Stretching zero-point energy of N-fluorodimethylamine

Consider the 9 bonds of N-fluorodimethylamine (SMILES CN(C)F), leaving out all other motion: 1 is N–F (1.434 Å, a = 2.01 Å⁻¹); 2 and 3 are C–N (1.448 Å, a = 1.95 Å⁻¹); 4 and 5 are C–H (1.099 Å, a = 1.93 Å⁻¹); 6 and 7 are C–H (1.109 Å, a = 1.97 Å⁻¹); 8 and 9 are C–H (1.101 Å, a = 1.92 Å⁻¹). With Δrᵢ a bond's extension and aᵢ its Morse parameter, let xᵢ = aᵢΔrᵢ ∈ ℝ, pᵢ = −i∂/∂xᵢ and yᵢ = 1 − exp(−xᵢ). Wilson's kinetic matrix and B3LYP/def2-SVP force constants, rounded and without couplings under 0.4%, give symmetric matrices g and f. In cm⁻¹, H = p·gp + y·fy, with

p·gp = 8.45p₁² + 9.92(p₂² + p₃²) + 67.5(p₄² + p₅²) + 70.4(p₆² + p₇²) + 66.8(p₈² + p₉²) − 2.3(p₁p₂ + p₁p₃) − 3.7p₂p₃ − 3.5(p₂p₄ + p₃p₅ + p₄p₆ + p₅p₇ + p₆p₈ + p₇p₉) − 4.2(p₂p₆ + p₃p₇) − 3.2(p₂p₈ + p₃p₉) − 3.3(p₄p₈ + p₅p₉),
y·fy = 27600y₁² + 34400(y₂² + y₃²) + 36400(y₄² + y₅² + y₈² + y₉²) + 32300(y₆² + y₇²) + 3700(y₁y₂ + y₁y₃) + 510(y₁y₆ + y₁y₇) − 280(y₁y₈ + y₁y₉) + 1400y₂y₃ + 1600(y₂y₄ + y₃y₅) + 3100(y₂y₆ + y₃y₇) + 1100(y₂y₈ + y₃y₉) + 420(y₄y₆ + y₅y₇) + 290(y₆y₈ + y₇y₉).

Bound its lowest eigenvalue E. All claims are about this model, not about experiment.

Bounds, including any figure marked "at least", are rounded outwards (lower ones down, upper ones up); within lower bounds, ε and d·η/2 are rounded up, and the bonds' energies down. The percentages below come from the printed numbers.

Uncoupled, each bond would be a Morse oscillator with energy √(gᵢᵢfᵢᵢ) − gᵢᵢ/4, in all 480.816 + 2·581.684 + 2·1550.607 + 2·1490.352 + 2·1542.633 = 10811.368. Since |2gᵢⱼpᵢpⱼ| ≤ ε(gᵢᵢpᵢ² + gⱼⱼpⱼ²) for ε = |gᵢⱼ|/√(gᵢᵢgⱼⱼ), and likewise for f, paying for the cross terms leaves the shares (0.748, 0.476, 0.476, 0.881, 0.881, 0.868, 0.868, 0.886, 0.886) of the gᵢᵢ and (0.85, 0.832, 0.832, 0.97, 0.97, 0.932, 0.932, 0.974, 0.974) of the fᵢᵢ. So E ≥ 383.49 + 2·366.44 + 2·1434.15 + 2·1341.02 + 2·1433.75 = 9534.21, and with one quantum in bond 2 the next level is at least 10260.

Completing a square with any vector field F(x) gives p·gp ≥ div F − F·g⁻¹F. Take F = N(y − η) for a matrix N with diagonal d, so that div F = Σdᵢ(1 − yᵢ), and put η = f⁻¹d/2. What remains is a quadratic form, and

E ≥ tr N − d·η/2 whenever f − Nᵀg⁻¹N ⪰ 0.

For N = diag(424.7, 435.4, 435.4, 1498.3, 1498.3, 1447.1, 1447.1, 1487.8, 1487.8) that matrix has the pivots 5380, 13400, 12200, 2730, 2710, 1900, 1880, 1070, 9.41, and E ≥ 10161.9 − 95.73. The choice N = √(gf) makes the matrix vanish. Its trace is half the sum of the harmonic frequencies 926.4, 1073.1, 1251.1, 2989.7, 2989.8, 3108.3, 3108.3, 3165.8, 3165.8, which before their rounding is at least 10889.12. It has d = (477.60, 573.79, 573.79, 1566.67, 1566.67, 1506.63, 1506.63, 1558.66, 1558.66) and η = (0.00765, 0.00595, 0.00595, 0.0213, 0.0213, 0.0227, 0.0227, 0.0213, 0.0213), whose unrounded values give d·η/2 ≤ 105.95.

From above, take the product of exp(−bᵢ(1 − mᵢ)xᵢ + bᵢyᵢ), with b = (57.15, 58.89, 58.89, 23.22, 23.22, 21.42, 21.42, 23.34, 23.34) and means ⟨y⟩ = m = (0.00773, 0.00609, 0.00609, 0.0213, 0.0213, 0.0228, 0.0228, 0.0213, 0.0213). Its energy is 5353.68 (kinetic) + 5354.30 (variances) + 106.58 (m·fm). Ritz's method multiplies it by polynomials in y. Each distance below is to the best opposite bound, 10783.17 or 10783.31, relative to the anharmonic correction 105.95.

method | bound | distance | time
N diagonal | ≥ 10066.17 | 677% | 40 ms
N on bonds that meet (39 entries) | ≥ 10766.6 | 16% | 100 ms
N full (81 entries) | ≥ 10783.17 | 0.13% | 60 ms
degree 0 (1 function) | ≤ 10814.6 | 30% | 70 ms
degree 2 (55 functions) | ≤ 10784.3 | 1.1% | 80 ms
degree 4 (715 functions) | ≤ 10783.33 | 0.15% | 200 ms
degree 6 (5005 functions) | ≤ 10783.31 | 0.13% | 600 ms

Temple's inequality cannot start, since 10260 is 523 below the trial energy. So 10783.17 ≤ E ≤ 10783.31 for N-fluorodimethylamine, and the uncoupled value is too high by at least 28.

Forcing some entries of N to zero, and maximizing its trace again, shows what the 5 kinds of pair with the largest |NᵢⱼNⱼᵢ| are worth; the loss is the fall in the lower bound. Couplings are relative to the geometric mean of the diagonal, and the correlation of the y's is the Ritz state's.

pairs | bonds | in g | in f | correlation | loss
(2,3) | C–N, C–N | −0.186 | 0.020 | −0.104 | 98
(2,6) (3,7) | C–N, C–H | −0.079 | 0.046 | −0.057 | 55
(1,2) (1,3) | N–F, C–N | −0.126 | 0.060 | −0.094 | 57
(4,8) (5,9) | C–H, C–H | −0.025 | 0 | −0.012 | 77
(6,8) (7,9) | C–H, C–H | −0.026 | 0.004 | −0.014 | 65

For other masses, recalculate the full N, and the Ritz value at degree 6 with b and m adapted to the new g. A deuteron on bond 4 makes g₄₄ = 36.37 and 10372.73 ≤ E ≤ 10372.86. A deuteron on bond 6 makes g₆₆ = 37.97 and 10388.85 ≤ E ≤ 10388.99. A deuteron on bond 8 makes g₈₈ = 35.99 and 10374.99 ≤ E ≤ 10375.13. In this model deuterium therefore prefers bond 4 (C–H), by at least 2.1 cm⁻¹.

Gaps and ratios use the printed bounds unless stated. Intermediate decimals and uncertified values are each rounded from full precision. The final lower bound is that of the full N, kept to eight decimals.